Is there a gap in a qutrit chain with the moves 012 ↔ 022 and 201 ↔ 220?

Each site of an infinite chain has the states |0⟩, |1⟩, |2⟩, and H = Σhᵢ, where hᵢ acts on 3 consecutive sites as P₁ + P₂ + P₃, with orthogonal projectors on
P₁: 3|012⟩ − 2|022⟩
P₂: |201⟩ − 2|220⟩
P₃: the span of |212⟩, |222⟩
Bound Δ, the infimum of the positive spectrum over all finite defects and domain walls between zero-energy states.

All bounds are rounded outwards (lower ones down, upper ones up). The percentage width comes from the printed bounds.

The moves conserve the count N(1) + N(2). Up to period 3, the repeating patterns on which no term acts are 0, 1, 01, 02, 001, 002, 011, 021 and 112.

Upper bounds. H maps a finite defect in such patterns only to other shapes and positions of it, and any positive level among these is at least Δ (z is the Bloch phase per step, tried at ±1). A search of thousands of defects for low levels gave these examples:
- …0202 2020… and …2020 1 2020… form a closed class, which travels in steps of 2. On it 65H = [[72,−30−26z⁻¹], [−30−26z,58]]. At z = 1 the lowest level is (65 − 7√65)/65 ≤ 0.1318.
- …111 222 000…, …111 2201 000… and …111 2011 000… form a closed class, which stays in place. On it 5H = [[9,−2,0], [−2,5,−2], [0,−2,1]]. Here the lowest level is (5 − 2√6)/5 ≤ 0.02021.
- …000 1201202 000… belongs to a closed class of 27 shapes, which stays in place. Here the lowest level is at most 0.019766.

On 4 sites, h₁+h₂ splits the strings on which it acts into connected classes:
0012 0022 (and 4 more with this spectrum): [[9,−6], [−6,4]]/13, eigenvalues 0, 1
0120 0201 0220: [[45,0,−30], [0,13,−26], [−30,−26,72]]/65, characteristic polynomial x(65x² − 130x + 49), eigenvalues 0, (65 − 4√65)/65, (65 + 4√65)/65
0122 0222: [[9,−6], [−6,17]]/13, characteristic polynomial 13x² − 26x + 9, eigenvalues (13 − 2√13)/13, (13 + 2√13)/13
0212 (and 7 more with this spectrum): 1
2011 2201 2220: [[1,−2,0], [−2,5,−2], [0,−2,9]]/5, characteristic polynomial (x − 1)(25x² − 50x + 1), eigenvalues (5 − 2√6)/5, 1, (5 + 2√6)/5
2012 2022 2202: [[58,−30,−26], [−30,20,0], [−26,0,52]]/65, characteristic polynomial x(65x² − 130x + 56), eigenvalues 0, (65 − 3√65)/65, (65 + 3√65)/65
2222: 2

On 5 sites, h₁+h₂+h₃ has these lowest classes:
01201 01220 02011 02201 02220: [[58,−26,0,−30,0], [−26,97,0,0,−30], [0,0,13,−26,0], [−30,0,−26,85,−26], [0,−30,0,−26,137]]/65, characteristic polynomial 4225x⁵ − 25350x⁴ + 52754x³ − 44512x² + 12397x − 234, eigenvalues 0.0203, 0.494, 1.44, 1.51, …
01202 02012 02022 02202 (and 1 more with this spectrum): [[45,0,0,−30], [0,58,−30,−26], [0,−30,20,0], [−30,−26,0,72]]/65, characteristic polynomial x(x − 1)(13x² − 26x + 8), eigenvalues 0, (13 − √65)/13, 1, (13 + √65)/13
12011 12201 12220 (and 1 more with this spectrum): [[1,−2,0], [−2,5,−2], [0,−2,9]]/5, characteristic polynomial (x − 1)(25x² − 50x + 1), eigenvalues (5 − 2√6)/5, 1, (5 + 2√6)/5
20111 22011 22201 22220: [[1,−2,0,0], [−2,5,−2,0], [0,−2,10,−2], [0,0,−2,14]]/5, characteristic polynomial 125x⁴ − 750x³ + 1385x² − 780x + 16, eigenvalues 0.0213, 1.02, 1.98, 2.98
20112 20122 20222 22012 22022 22202: [[13,0,0,−26,0,0], [0,58,−30,0,−26,0], [0,−30,85,0,0,0], [−26,0,0,110,−30,−26], [0,−26,0,−30,72,0], [0,0,0,−26,0,117]]/65, eigenvalues 0.0727, 0.395, 1, 1.52, …

Lower bounds. Let εₘ be the least nonzero level of m consecutive terms with open ends. Terms more than 2 apart commute, so their products are ≥ 0, and ‖h‖ ≤ 1. Squaring the block and adding its translates, as Knabe did, then gives Δ ≥ (mεₘ − 2²)/(m − 2), which no length below makes positive. More flexibly, a semidefinite program makes Σᵢⱼhᵢhⱼ/(m − |i − j|) − γΣhᵢ/m + Y⊗1 − 1⊗Y ≥ 0 on the block, where Y acts on the excited states of m − 1 terms, within each class of strings that they connect. Over all translates Y cancels and only distant products are missing, so H² ≥ γH and Δ ≥ γ.
m | largest matrix | εₘ ≥ | in the class of | unknowns in Y | γ | seconds
3 | 6 | 0.0202 | 12011 | 29 | fails (≈ −0.39) | 0.05
4 | 10 | 0.0200 | 201120 | 147 | fails (≈ −0.027) | 0.1
5 | 20 | 0.0198 | 0120120 | 663 | 0.0123 | 2
6 | 35 | 0.0197 | 20112020 | 2834 | 0.019732 | 14

What mattered at m = 5. Each version of that inequality is limited by a worst block state (uncertified), whose products at distance 0, 1, … add up to about the best γ, in units of its energy. With Y = 0 it has 28, 18, 34, 11, 9% of its energy on successive terms (averaged over degenerate states), whereas Y forces equal shares.
version | % of its energy in the leading parts of h | products by distance | γ
Y = 0 | P₂: 56, P₁: 38, P₃: 6 | 1.000, −0.206, −1.257, ≈0, ≈0 | none
no products beyond distance 2 | P₂: 57, P₃: 22, P₁: 21 | 1.000, −0.766, −0.471 | none
full | P₂: 68, P₃: 17, P₁: 15 | 1.0000, −0.8166, −0.3211, 0.1441, 0.0060 | 0.0123

So 0.019732 ≤ Δ ≤ 0.019766, a width of 0.17% of the upper bound.